Five neutrons in the 0g9/2 shell with J = 0 and J = 8 pairing: bounds on the lowest I = 5/2 level

Five neutrons occupy one j = 9/2 orbit, a finite basis of 10 states, as in the simplest model of ⁷³Ni on a ⁶⁸Ni core. In MeV,
H = −n₀ − 0.5 n₈,
where n_J counts the pairs of angular momentum J = 0, 2, …, 8. Bound E, the lowest of the two levels with total spin I = 5/2.

Bounds are rounded outwards (lower ones down, upper ones up), and the certificate's collected terms down. Gaps and percentages come from the printed numbers.

⟨H⟩ depends only on the mean n_J ≥ 0, so minimizing it under any conditions that every state obeys bounds E from below. There are 5·4/2 = 10 pairs, so E ≥ 10·(−1) = −10. Written as a sum over pairs, I² fixes X = 6 n₂ + 20 n₄ + 42 n₆ + 72 n₈ at I(I + 1) + 5·3·j(j + 1) = 35/4 + 1485/4 = 380. These sum rules give −7.37, at n₀ = 85/18 and n₈ = 95/18.

The square of the rank-k multipole operator (k = 2, …, 9) can't be negative. Recoupled into pairs, it is G_k = 5 + 2 Σ R_k(J) n_J ≥ 0, with R_k(J) = −10{9/2 9/2 J; 9/2 9/2 k} (a 6j symbol). With v particles unpaired (the seniority), the quasi-spin Casimir gives n₀ = (5 − v)(7 − v)/20. The levels divide into 1 with v = 3 and 1 with v = 5, so n₀ ≤ 2/5.

Of these 9 inequalities the minimum violates five. Each step imposes the violated one that raises the bound most. Only the closest runners-up are named, and bounds come from the unrounded minima.
1. Imposing n₀ ≤ 2/5 gives E ≥ −2.85, at n₀ = 2/5, n₂ ≈ 4.72 and n₈ ≈ 4.88. In its place, G₃ (which was −9.6) would give −4.09, G₉ (which was −4.4) would give −4.16 and G₅ (which was −7.0) would give −4.64.
2. G₃ = 5 − (858 n₀ + 299 n₂ − 347 n₄ − 160 n₆ + 420 n₈)/429 is −3.87 there. Imposing G₃ ≥ 0 gives E ≥ −2.59, at n₀ = 2/5, n₂ ≈ 2.77, n₄ ≈ 2.47 and n₈ ≈ 4.36. In its place, G₉ (which was −0.95) would give −2.68.
Now all 9 hold. For a certificate, subtract the conditions with rounded multipliers, collect terms, and give all 10 pairs the lowest coefficient:
H ≥ H − 0.9554 (2/5 − n₀) − 0.06774 G₃ + 0.007286 (X − 380)
≥ −3.4896 + 0.0908 n₀ + 0.0909 n₂ + 0.0909 n₄ + 0.2807 n₆ + 0.0909 n₈
≥ −3.4896 + 10·0.0908 ≥ −2.59.
Leaving out one group at a time, the linear program falls to −3.83 without seniority and to −2.85 without the odd-rank G_k, and can spare the even-rank G_k.

Trial states in this sector bound E from above. One of greatest G₂, with n_J ≈ 0, 2.70, 1.94, 2.03, 3.33, gives E ≤ −1.66. The best I = 5/2 vector in 18 determinants (20 ms), with n_J ≈ 0.40, 1.29, 3.37, 1.69, 3.25, gives E ≤ −2.02. (The state of seniority 3 does as well, to two decimals.) The best vector's excess of 0.57 MeV over −2.59 comes from the certificate's terms (multiplier times value in the unrounded state), led by 0.1899·1.69 for n₆ (56%) and 0.06774·3.48 for G₃ (41%). The other 3% is rounding and smaller terms.

For O of the form a†a†a† (T1) or a†a†a (T2), the three-body terms of O†O + OO† ≥ 0 cancel, which leaves 22 matrix conditions on the n_J, of size ≤ 5. Step 2 violates ten, above all T2 at rank 3/2. That one implies 109 n₀ + 19 n₂ + 15 n₄ + 233 n₆ − 123 n₈ ≥ 0, where step 2 has −403, and this cut alone gives −2.30. With all 22, a minimum (uncertified) has n_J ≈ 0.40, 2.51, 1.68, 1.93, 3.47.
conditions | E ≥ | gap | time
sum rules | −7.37 | 535% | <1 ms
linear program | −2.59 | 57% | <1 ms
+ T1 | −2.15 | 13% | 20 ms
+ T2 | −2.14 | 12% | 50 ms
Gaps to the upper bound are shares of the 1 MeV spread of the pair energies. So −2.14 ≤ E ≤ −2.02 MeV, with the lower bound from the T2 row, whose own certificate isn't printed.

Adding ⟨H⟩ ≤ −2.02 and extremizing each n_J encloses its mean in the true lowest state.
J | linear program | + T1, T2
0 | 0.00 to 0.40 | 0.28 to 0.40
2 | 0.43 to 3.63 | 1.05 to 2.66
4 | 0.31 to 4.77 | 1.46 to 3.75
6 | 0.00 to 2.89 | 1.42 to 2.45
8 | 3.24 to 4.37 | 3.24 to 3.48
An average state has n₀ = 2/9, so the lowest one has at least 1.2 times as many J = 0 pairs.